Three gravitating masses, 1, 4 and 6

In the 3D continuum (ħ = 1), three particles with masses 1, 4 and 6 have
H = p₁²/2 + p₂²/8 + p₃²/12 − 4/r₁₂ − 6/r₁₃ − 24/r₂₃.
E is the bottom of the spectrum at zero total momentum.

Final and intermediate bounds are rounded outwards (lower ones down, upper ones up), with their coefficients rounded in the safe direction and the minima after the result to the nearest. Gaps come from the printed bounds.

1. Pairs. If the momentum k is conjugate to a separation r, then ak² − g/r is a hydrogen atom, so at least −g²/(4a). A sum of such terms is at least the sum of their minima. If each particle splits its kinetic energy equally among its pairs, they get a = 5/16, 7/24, 5/48, and E ≥ −(16/(5/16) + 36/(7/24) + 576/(5/48))/4 = −49912/35 ≥ −1426.1.

2. Pairs at zero total momentum. Each of these momenta is conjugate to its pair's separation, and is squared using p₁ + p₂ + p₃ = 0:
k₁₂ = 0.99p₁ − p₂/100, k₁₂² = 0.99p₁² + p₂²/100 − 0.0099p₃²
k₁₃ = 0.99p₁ − p₃/100, k₁₃² = 0.99p₁² − 0.0099p₂² + p₃²/100
k₂₃ = 0.605p₂ − 0.395p₃, k₂₃² = −0.238975p₁² + 0.605p₂² + 0.395p₃²
The kinetic energy is at least 0.224k₁₂² + 0.331k₁₃² + 0.208k₂₃², term by term:
p₁²: 0.99·0.224 + 0.99·0.331 − 0.238975·0.208 ≤ 1/2
p₂²: 0.01·0.224 − 0.0099·0.331 + 0.605·0.208 ≤ 1/8
p₃²: −0.0099·0.224 + 0.01·0.331 + 0.395·0.208 ≤ 1/12
So E ≥ −(16/0.224 + 36/0.331 + 576/0.208)/4 ≥ −737.4.

3. Local energy. The positive ψ = exp(−3.2r₁₂ − 36r₁₃/7 − 57.6r₂₃) cancels every 1/r, and by Barta's inequality E is at least the least value of
Hψ/ψ = −6.4 − 108/7 − 691.2 − (576/35)·cos θ₁ − 46.08·cos θ₂ − (1728/35)·cos θ₃,
where θᵢ is the triangle's angle at i. With unit vectors eᵢ along the opposite sides, taken round the triangle, Σ wᵢ cos θᵢ = w₁w₂w₃(Σ 1/wᵢ² − |Σ eᵢ/wᵢ|²)/2. Here that vector's length is at least 35/576 − 35/1728 − 25/1152 ≥ 0, so the cosine terms are largest on a line with particle 1 in the middle, where they give 1728/35 + 46.08 − 576/35 = 13824/175. So E ≥ −792.1.

4. A trial state. Any state's mean energy bounds E from above. Put r₁₂ = x + y, r₁₃ = x + z, r₂₃ = y + z, with volume r₁₂r₁₃r₂₃ dx dy dz. For the weight exp(−αx − βy − γz), let Π = αβγ. In units of 1/Π³, the overlap (the integral of 1) is 2(α + β + γ)(αβ + αγ + βγ) − 4Π, and the integral of 1/r₁₂ is 2α²β² + (α + β + γ)Π. By parts, ψ = e^(−F) has ⟨p²⟩ = ⟨∇²F⟩/2. Take ψ = exp(−r₁₂/2 − r₁₃/2 − 6r₂₃).
ψ² has (α, β, γ) = (2, 13, 13), Π = 338 and overlap 2·28·221 − 4·338 = 11024. 1/r₁₂ gives 2·26² + 9464 = 10816, 1/r₁₃ gives 2·26² + 9464 = 10816 and 1/r₂₃ gives 2·169² + 9464 = 66586.
Then p₁² gives (1/2)·10816 + (1/2)·10816 = 10816, p₂² gives (1/2)·10816 + 6·66586 = 404924 and p₃² gives (1/2)·10816 + 6·66586 = 404924. The kinetic energy is (1/2)·10816 + (1/8)·404924 + (1/12)·404924 = 538603/6 and the net attraction is 4·10816 + 6·10816 + 24·66586 = 1706224.
Multiplying the exponents by λ gives ⟨H⟩ ≤ 8.1429λ² − 154.77λ. At λ ≈ 9.503, E ≤ −154.77²/(4·8.1429) ≤ −735.4.

Result: −737.4 ≤ E ≤ −735.4. Relative to the trial state's total binding, 735.4, the gaps are 93.9% (equal shares), 0.27% (tuned shares) and 7.7% (local energy). A large basis gives −735.9 (uncertified), 1.5 above the lower bound and 0.5 below the upper.

In the trial state at λ = 9.503, ⟨p₁²⟩ ≈ 88.603, ⟨p₂²⟩ ≈ 3317.1 and ⟨p₃²⟩ ≈ 3317.1. The pair terms of step 2 then average:
12: 0.224·88.049 − 4·9.3237 ≈ −17.6, against the minimum −17.9
13: 0.331·88.049 − 6·9.3237 ≈ −26.8, against the minimum −27.2
23: 0.208·3295.9 − 24·57.399 ≈ −692.0, against the minimum −692.3

Second case. Three particles with masses 1, 4 and 6 have
H = p₁²/2 + p₂²/8 + p₃²/12 − 1/r₁₂ − 1/r₁₃ − 1/r₂₃.

1. Pairs. If each particle splits its kinetic energy equally among its pairs, they get a = 5/16, 7/24, 5/48, and E ≥ −(1/(5/16) + 1/(7/24) + 1/(5/48))/4 = −142/35 ≥ −4.058.

2. Pairs at zero total momentum.
k₁₂ = 0.8p₁ − p₂/5, k₁₂² = 0.8p₁² + p₂²/5 − 0.16p₃²
k₁₃ = 5p₁/6 − p₃/6, k₁₃² = 5p₁²/6 − 5p₂²/36 + p₃²/6
k₂₃ = 0.56p₂ − 0.44p₃, k₂₃² = −0.2464p₁² + 0.56p₂² + 0.44p₃²
The kinetic energy is at least 0.335k₁₂² + 0.333k₁₃² + 0.185k₂₃², term by term:
p₁²: 0.8·0.335 + (5/6)·0.333 − 0.2464·0.185 ≤ 1/2
p₂²: 0.2·0.335 − (5/36)·0.333 + 0.56·0.185 ≤ 1/8
p₃²: −0.16·0.335 + (1/6)·0.333 + 0.44·0.185 ≤ 1/12
So E ≥ −(1/0.335 + 1/0.333 + 1/0.185)/4 ≥ −2.849.

3. Local energy. The positive ψ = exp(−0.8r₁₂ − 6r₁₃/7 − 2.4r₂₃) cancels every 1/r, and by Barta's inequality E is at least the least value of
Hψ/ψ = −0.4 − 3/7 − 1.2 − (24/35)·cos θ₁ − 0.48·cos θ₂ − (12/35)·cos θ₃,
where θᵢ is the triangle's angle at i. Dropping the square leaves ((24/35)·0.48/(12/35) + (24/35)·(12/35)/0.48 + 0.48·(12/35)/(24/35))/2 = 207/245. So E ≥ −2.874.

4. A trial state. Take ψ = exp(−r₁₂/2 − r₁₃/2 − 3r₂₃/2).
ψ² has (α, β, γ) = (2, 4, 4), Π = 32 and overlap 2·10·32 − 4·32 = 512. 1/r₁₂ gives 2·8² + 320 = 448, 1/r₁₃ gives 2·8² + 320 = 448 and 1/r₂₃ gives 2·16² + 320 = 832.
Then p₁² gives (1/2)·448 + (1/2)·448 = 448, p₂² gives (1/2)·448 + (3/2)·832 = 1472 and p₃² gives (1/2)·448 + (3/2)·832 = 1472. The kinetic energy is (1/2)·448 + (1/8)·1472 + (1/12)·1472 = 1592/3 and the net attraction is 448 + 448 + 832 = 1728.
Multiplying the exponents by λ gives ⟨H⟩ ≤ 1.0365λ² − 3.375λ. At λ ≈ 1.628, E ≤ −3.375²/(4·1.0365) ≤ −2.747.

Result: −2.849 ≤ E ≤ −2.747. Relative to the trial state's total binding, 2.747, the gaps are 47.7% (equal shares), 3.7% (tuned shares) and 4.6% (local energy). A large basis gives −2.751 (uncertified).

In the trial state at λ = 1.628, ⟨p₁²⟩ ≈ 2.3191, ⟨p₂²⟩ ≈ 7.6199 and ⟨p₃²⟩ ≈ 7.6199. The pair terms of step 2 then average:
12: 0.335·2.1601 − 1.4245 ≈ −0.701, against the minimum −0.746
13: 0.333·2.1442 − 1.4245 ≈ −0.710, against the minimum −0.751
23: 0.185·7.0485 − 2.6455 ≈ −1.342, against the minimum −1.351